Envelope bounds from Coulomb and oscillator tangents

(a) A particle in four dimensions has H = −∇² + V with V = √(r² + 4) − 2/r (ħ²/2m = 1). E(n, ℓ) is the level with n radial nodes and angular momentum ℓ. Enclose E(0, 2), E(1, 0) and E(1, 5).
(b) As in (a), with V = √(r² + 16) − 2/r.

Bounds are rounded outwards (lower ones down, upper ones up). Percentage gaps come from the rounded numbers as printed.

(a) Here V′ = 2/r² + r/√(r² + 4), and
  (r²V′)′ = 2r²(r² + 6)/(r² + 4)^(3/2) ≥ 0
  (V′/r)′ = −r/(r² + 4)^(3/2) − 6/r⁴ ≤ 0
So V is convex in −1/r and concave in r². It lies above each tangent A − Z/r, with levels A − Z²/(2n + 2ℓ + 3)², and below each tangent B + ω²r², with levels B + ω(4n + 2ℓ + 4).

E(0, 2). The best Coulomb contact solves r³V′ = 49/2, near r = 2.84. At r = 11/4, Z = r²V′ = 2 + 1331√185/2960 and A = V + rV′ = 153√185/370, so E ≥ 153√185/370 − (2/7 + 1331√185/20720)² > 4.28. For the oscillator r³V′ = 32 near 3.13. At r = 3, ω² = V′/(2r) = 1/27 + √13/26 and B = V − rV′/2 = 17√13/26 − 1, so E ≤ 17√13/26 − 1 + 8√(1/27 + √13/26) < 4.72.

E(1, 0). The best Coulomb contact solves r³V′ = 25/2, near r = 2.22. At r = 2, Z = r²V′ = 2 + 2√2 and A = V + rV′ = 3√2, so E ≥ 3√2 − (2/5 + 2√2/5)² > 3.31. For the oscillator r³V′ = 32 near 3.13. At r = 3, ω² = V′/(2r) = 1/27 + √13/26 and B = V − rV′/2 = 17√13/26 − 1, so E ≤ 17√13/26 − 1 + 8√(1/27 + √13/26) < 4.72.

E(1, 5). The best Coulomb contact solves r³V′ = 225/2, near r = 4.81. At r = 5, Z = r²V′ = 2 + 125√29/29 and A = V + rV′ = 54√29/29, so E ≥ 54√29/29 − (2/15 + 25√29/87)² > 7.20. For the oscillator r³V′ = 162 near 5.44. At r = 11/2, ω² = V′/(2r) = 8/1331 + √137/137 and B = V − rV′/2 = 153√137/548 − 6/11, so E ≤ 153√137/548 − 6/11 + 18√(8/1331 + √137/137) < 8.17.

The bounds, and their gap as a share of the state's kinetic energy, are
level | lower | upper | numerical (uncertified) | kinetic energy (uncertified) | gap
E(0, 2) | 4.28 | 4.72 | 4.574 | 1.63 | 27%
E(1, 0) | 3.31 | 4.72 | 4.209 | 1.70 | 83%
E(1, 5) | 7.20 | 8.17 | 7.922 | 2.67 | 36%

(b) Here V′ = 2/r² + r/√(r² + 16), and
  (r²V′)′ = 2r²(r² + 24)/(r² + 16)^(3/2) ≥ 0
  (V′/r)′ = −r/(r² + 16)^(3/2) − 6/r⁴ ≤ 0
So V is convex in −1/r and concave in r².

E(0, 2). The best Coulomb contact solves r³V′ = 49/2, near r = 3.10. At r = 3, Z = r²V′ = 37/5 and A = V + rV′ = 34/5, so E ≥ 34/5 − (37/35)² = 6961/1225 > 5.68. For the oscillator r³V′ = 32 near 3.39. At r = 7/2, ω² = V′/(2r) = 8/343 + √113/113 and B = V − rV′/2 = 177√113/452 − 6/7, so E ≤ 177√113/452 − 6/7 + 8√(8/343 + √113/113) < 6.05.

E(1, 0). The best Coulomb contact solves r³V′ = 25/2, near r = 2.44. At r = 5/2, Z = r²V′ = 2 + 125√89/356 and A = V + rV′ = 57√89/89, so E ≥ 57√89/89 − (2/5 + 25√89/356)² > 4.91. For the oscillator r³V′ = 32 near 3.39. At r = 3, ω² = V′/(2r) = 37/270 and B = V − rV′/2 = 31/10, so E ≤ 31/10 + 8√(37/270) < 6.07.

E(1, 5). The best Coulomb contact solves r³V′ = 225/2, near r = 5.07. At r = 5, Z = r²V′ = 2 + 125√41/41 and A = V + rV′ = 66√41/41, so E ≥ 66√41/41 − (2/15 + 25√41/123)² > 8.24. For the oscillator r³V′ = 162 near 5.69. At r = 6, ω² = V′/(2r) = 1/216 + √13/52 and B = V − rV′/2 = 17√13/13 − 1/2, so E ≤ 17√13/13 − 1/2 + 18√(1/216 + √13/52) < 9.12.

The bounds, and their gap as a share of the state's kinetic energy, are
level | lower | upper | numerical (uncertified) | kinetic energy (uncertified) | gap
E(0, 2) | 5.68 | 6.05 | 5.949 | 1.39 | 27%
E(1, 0) | 4.91 | 6.07 | 5.638 | 1.47 | 79%
E(1, 5) | 8.24 | 9.12 | 8.929 | 2.44 | 36%